Bottom of the lowest band, from local energies, in a hexagonal lattice with plane group p3m1

A particle in the infinite continuum has H = −∇² + V, where

V = −0.2 C₁ − 0.2 C₂ − 0.1 C₃ + 0.1 C₄
C₁ = cos x + cos y + cos(x − y)
C₂ = sin x − sin y − sin(x − y)
C₃ = cos(2x − y) + cos(x − 2y) + cos(x + y)
C₄ = cos 2x + cos 2y + cos(2x − 2y)

The coordinates are the phases bᵢ·r of the cell's reciprocal basis, so ∇² = ∂x² + ∂x∂y + ∂y², with energies in units of ħ²b₁²/2m. Reciprocal vectors G = (h, j) have integer entries, and |G|² = h² + hj + j². Bound the least energy E₀, which is measured from V's mean.

Bounds are rounded outwards (lower ones down, upper ones up). Percentages come from the printed numbers.

Term by term V ≥ −(0.2×3 + 0.2×3 + 0.1×3 + 0.1×3) = −1.8, and subdividing the cell proves V ≥ v = −0.67. To improve on E₀ ≥ −0.67, write H = (∇ + ∇S)†·(∇ + ∇S) + ε, with S real and periodic. Here ε = V + ∇²S − |∇S|² is the local energy of exp(−S). The first term is nonnegative and annihilates exp(−S), so min ε ≤ E₀ ≤ max ε (Barta).

Build S from C₁, C₂, C₃ and C₄. Each symmetrized wave C below has −∇²C = tC, so its coefficient in ∇Cᵢ·∇Cⱼ is that in CᵢCⱼ times (tᵢ + tⱼ − t)/2.

wave | t | size at most
C₁ | 1 | 3
C₂ | 1 | 3
C₃ | 3 | 3
C₄ | 4 | 3
C₅ = sin 2x − sin 2y − sin(2x − 2y) | 4 | 3
C₆ = cos(3x − 2y) + cos(3x − y) + cos(2x − 3y) + cos(2x + y) + cos(x − 3y) + cos(x + 2y) | 7 | 6
C₇ = sin(3x − 2y) − sin(3x − y) + sin(2x − 3y) − sin(2x + y) − sin(x − 3y) + sin(x + 2y) | 7 | 6
C₈ = cos 3x + cos 3y + cos(3x − 3y) | 9 | 3
C₉ = sin 3x − sin 3y − sin(3x − 3y) | 9 | 3
C₁₀ = cos(4x − 2y) + cos(2x − 4y) + cos(2x + 2y) | 12 | 3
C₁₁ = cos(4x − 3y) + cos(4x − y) + cos(3x − 4y) + cos(3x + y) + cos(x − 4y) + cos(x + 3y) | 13 | 6
C₁₂ = cos 4x + cos 4y + cos(4x − 4y) | 16 | 3

C₁² = 3/2 + C₁ + C₃ + (1/2) C₄, so |∇C₁|² = 3/2 + (1/2) C₁ − (1/2) C₃ − (1/2) C₄
C₁C₂ = −C₂ + (1/2) C₅, so ∇C₁·∇C₂ = −(1/2) C₂ − (1/2) C₅
C₁C₃ = C₁ + C₄ + (1/2) C₆, so ∇C₁·∇C₃ = (3/2) C₁ − (3/4) C₆
C₁C₄ = (1/2) C₁ + C₃ + (1/2) C₆ + (1/2) C₈, so ∇C₁·∇C₄ = C₁ + C₃ − (1/2) C₆ − C₈
C₂² = 3/2 − C₁ + C₃ − (1/2) C₄, so |∇C₂|² = 3/2 − (1/2) C₁ − (1/2) C₃ + (1/2) C₄
C₂C₃ = C₂ − C₅ − (1/2) C₇, so ∇C₂·∇C₃ = (3/2) C₂ + (3/4) C₇
C₂C₄ = −(1/2) C₂ + (1/2) C₇ + (1/2) C₉, so ∇C₂·∇C₄ = −C₂ − (1/2) C₇ − C₉
C₃² = 3/2 + C₃ + C₈ + (1/2) C₁₀, so |∇C₃|² = 9/2 + (3/2) C₃ − (3/2) C₈ − (3/2) C₁₀
C₃C₄ = C₁ + (1/2) C₆ + (1/2) C₁₁, so ∇C₃·∇C₄ = 3 C₁ − (3/2) C₁₁
C₄² = 3/2 + C₄ + C₁₀ + (1/2) C₁₂, so |∇C₄|² = 6 + 2 C₄ − 2 C₁₀ − 2 C₁₂

For S = s₁C₁ + s₂C₂ + s₃C₃ + s₄C₄, ε has mean −1.5 s₁² − 1.5 s₂² − 4.5 s₃² − 6 s₄², and its terms include C₁ times −0.2 − s₁ − 0.5 s₁² − 3 s₁s₃ − 2 s₁s₄ + 0.5 s₂² − 6 s₃s₄, C₂ times −0.2 − s₂ + s₁s₂ − 3 s₂s₃ + 2 s₂s₄, C₃ times −0.1 − 3 s₃ + 0.5 s₁² − 2 s₁s₄ + 0.5 s₂² − 1.5 s₃² and C₄ times 0.1 − 4 s₄ + 0.5 s₁² − 0.5 s₂² − 2 s₄².

The coefficients −0.2, −0.2, −1/30 and 0.025 would make ∇²S cancel V. Tuned for a term-by-term estimate, S = −0.2 C₁ − 0.18 C₂ − 0.018 C₃ + 0.026 C₄ gives
ε = −0.114114 − 0.001392 C₁ − 0.00308 C₂ + 0.000114 C₃ − 0.001552 C₄ + 0.036 C₅ + 0.0002 C₆ − 0.00954 C₇ − 0.009914 C₈ − 0.00936 C₉ + 0.001838 C₁₀ − 0.001404 C₁₁ + 0.001352 C₁₂.
The waves add up to at most 0.2607 in size, so E₀ ≥ −0.375.

Tuned for the true minimum, S = −0.17 C₁ − 0.15 C₂ − 0.026 C₃ + 0.025 C₄ gives
ε = −0.083892 − 0.03406 C₁ − 0.0437 C₂ + 0.011186 C₃ + 0.00195 C₄ + 0.0255 C₅ + 0.00238 C₆ − 0.0096 C₇ − 0.007486 C₈ − 0.0075 C₉ + 0.002264 C₁₀ − 0.00195 C₁₁ + 0.00125 C₁₂.
Subdivision proves −0.174 ≤ ε ≤ 0.11 everywhere.

Since min ε is concave in S, it can be maximized numerically, and then proved by subdivision. The listed waves join S in order of their terms' sizes in the last ε above. The shortfall is measured from the upper end of −0.113863 ≤ E₀ ≤ −0.113862, which Ritz's method and a Schur complement give in 501 fully symmetric functions (the ground state is positive, so it has that symmetry).

waves in S | rounded coefficients of C₁, C₂, C₃, C₄ | E₀ ≥ | relative shortfall | time
C₁, C₂, C₃ and C₄ | −0.16, −0.14, −0.027, 0.025 | −0.1715 | 51% | 38 ms
+ C₅, C₇ | −0.19, −0.18, −0.020, 0.022 | −0.1347 | 18% | 43 ms
+ C₆, C₈, C₉ | −0.20, −0.18, −0.019, 0.024 | −0.1187 | 4.2% | 82 ms
+ C₁₀, C₁₁, C₁₂ | −0.20, −0.18, −0.019, 0.025 | −0.1174 | 3.1% | 86 ms
+ 12 more from the previous row's ε | −0.20, −0.18, −0.020, 0.025 | −0.1154 | 1.4% | 0.7 s
+ 24 more from the previous row's ε | −0.20, −0.18, −0.020, 0.025 | −0.11474 | 0.77% | 4.1 s

Add one wave to C₁, C₂, C₃ and C₄ and optimize again, for six of the eight others. C₅ with a rounded coefficient of 0.0074 gives E₀ ≥ −0.1353 (removing 63% of the shortfall), C₆ with 0.0016 gives −0.1631 (15%), C₇ with −0.0013 gives −0.1554 (28%), C₈ with 0.00053 gives −0.1672 (7.5%), C₉ with 0.00080 gives −0.1687 (4.9%) and C₁₁ with −0.00036 gives −0.1647 (12%).

Second-order perturbation theory gives −0.2²×(3/2)/1 − 0.2²×(3/2)/1 − 0.1²×(3/2)/3 − 0.1²×(3/2)/4 ≈ −0.1288, which is provably too low, by about 13% of |E₀|.